Two-sided bounds on the ionization energies of FOCl

FOCl lies in the yz plane, with z pointing from O to Cl and F on the +y side. It has F–O = 1.42 Å, O–Cl = 1.71 Å and ∠FOCl = 107°. Ĥ is the Coulomb Hamiltonian of 20 electrons (14 more are frozen) in 12 orbitals: 7a′² 8a′² 9a′² 2a″² 10a′² 11a′² 3a″² 12a′² 13a′² 4a″² of Hartree–Fock (RHF) in cc-pVDZ, and the 2 virtual combinations closest to the STO-3G space. Its rounded integrals define a finite-basis problem, not the continuum one. Energies are in eV, with totals counted from E(RHF) = −633.587 Eh. The Fock levels are 7a′ −45.69 (74% on F), 8a′ −37.20 (55% on O), 9a′ −29.50 (73% on Cl), 2a″ −20.66 (59% on F), 10a′ −20.31 (65% on F), 11a′ −19.65 (48% on F), 3a″ −16.63, 12a′ −16.22 (41% on O), 13a′ −13.89 (91% on Cl), 4a″ −13.12 (74% on Cl), 14a′ 3.52 (52% on Cl) and 15a′ 6.56 (57% on O). Percentages are uncertified weights of orbitals on atoms and, below, of vectors in excitations i → a of the RHF determinant (only the largest are listed).

ψ is the lowest of 924 ¹A′ states (in Cs). Bound the vertical ionization energies I₁ ≤ I₂ ≤ …, counted within each symmetry, to ²A″ and ²A′ states of FOCl⁺ in the same orbitals, with trial spaces of up to n + 1 holes and n particles (1h, 2h1p, …) and sharp floors under higher levels. Bounds are rounded outwards. Widths are taken from the printed bounds; other table entries, intermediate steps and diagnostics use unrounded values.

As exceptions, the intervals for I + ε and comparisons between bounds come from the printed numbers. In the tables, the Ritz value θ₁ is an upper bound, and so is rounded up.

A converged Temple bound fixes ψ's energy at −2.8727. Counted from there, Ritz values θ_j are upper bounds on I_j. Let W be the Gram matrix of their residuals, with W₁₁ = σ₁². Let β_m be level m + 1, rounded down after an untimed diagonalization and proved by a Cholesky factorization, so that I_(m+1) ≥ β_m. If θ_m < β_m, the eigenvalues of the m×m matrix θ_j δ_jk − W_jk/√((β_m − θ_j)(β_m − θ_k)) are lower bounds on I₁ to I_m (Lehmann; Temple for m = 1).

²A″ has 4197 states, beginning with 78% 4a″ hole, 72% 3a″ hole, 41% 13a′ 4a″ → 14a′ and 42% 2a″ hole, and β₁ = 13.96, β₂ = 16.02 and β₃ = 16.51. The bare 4a″ hole has θ = 13.125 + 2.873, and 27% of its variance is from 2h1p terms; its largest part is 16% 11a′² 4a″ → 15a′². At 4h3p, θ₁ = 11.447, θ₂ = 14.020, W₁₁ = 3.730, W₂₂ = 3.636 and |W₁₂| = 1.344. Temple gives I₁ ≥ 11.447 − 3.730/(13.96 − 11.447) ≈ 9.96. For m = 2 the diagonal is 11.447 − 3.730/4.573 = 10.63 and 14.020 − 3.636/2.000 = 12.20, and the coupling 1.344/√(4.573×2.000) = 0.444, so I₁ ≥ 10.51 and I₂ ≥ 12.31.
space | size | ms | θ₁ | σ₁ | I₁ ≥ (m = 1) | I₁ ≥ (m = 2) | I₁ ≥ (m = 3) | I₂ without β₁
1h | 3 | 66 | 16.00 | 12.4 | – | – | – | ≤ 19.51
2h1p | 87 | 56 | 13.70 | 9.32 | −315 | – | – | ≤ 16.45
3h2p | 771 | 160 | 11.67 | 4.05 | 4.53 | 4.62 | – | [8.13, 14.28]
4h3p | 2563 | 4200 | 11.45 | 1.93 | 9.96 | 10.51 | 9.39 | [12.31, 14.02]
At 4h3p, m = 2 is 1.6 times as tight as Temple.

²A′ has 4383 states, beginning with 85% 13a′ hole, 78% 12a′ hole, 56% 4a″² → 14a′ and 36% 3a″ 4a″ → 15a′, and β₁ = 14.39, β₂ = 15.16 and β₃ = 16.22. The bare 13a′ hole has θ = 13.892 + 2.873, and 16% of its variance is from 2h1p terms; its largest part is 19% 11a′² 13a′ → 15a′². At 3h2p, Temple gives I₁ ≥ 13.074 − 3.609²/(14.39 − 13.074) ≈ 3.17.
space | size | ms | θ₁ | σ₁ | I₁ ≥ (m = 1) | I₁ ≥ (m = 2) | I₁ ≥ (m = 3) | I₂ without β₁
1h | 7 | 63 | 16.77 | 11.4 | – | – | – | ≤ 19.10
2h1p | 123 | 68 | 15.58 | 10.3 | – | – | – | ≤ 16.29
3h2p | 879 | 180 | 13.08 | 3.61 | 3.17 | −4.80 | – | [6.84, 14.59]
4h3p | 2717 | 4500 | 12.93 | 2.22 | 9.56 | 10.65 | 11.42 | [11.56, 14.43]
At 4h3p, m = 3 is 2.2 times as tight as Temple. At 3h2p, m = 2 is 1.8 times looser than Temple.

The best bounds, including those from β, compare with Koopmans' theorem (ε is the Fock level, as rounded) as follows, for the distinct tabulated levels enclosed to within 2 eV:
state | largest part | I | width/I | Koopmans' −ε | I + ε
1 ²A″ | 78% 4a″ hole | [10.51, 11.45] | 8.6% | 13.12 | [−2.61, −1.67]
1 ²A′ | 85% 13a′ hole | [11.42, 12.93] | 12% | 13.89 | [−2.47, −0.96]
2 ²A″ | 72% 3a″ hole | [13.96, 14.02] | 0.43% | 16.63 | [−2.67, −2.61]
2 ²A′ | 78% 12a′ hole | [14.39, 14.43] | 0.28% | 16.22 | [−1.83, −1.79]

So 2 ²A″ lies at least 0.37 eV below 2 ²A′, against Koopmans' order. The order of 1 ²A″ and 1 ²A′ is not decided.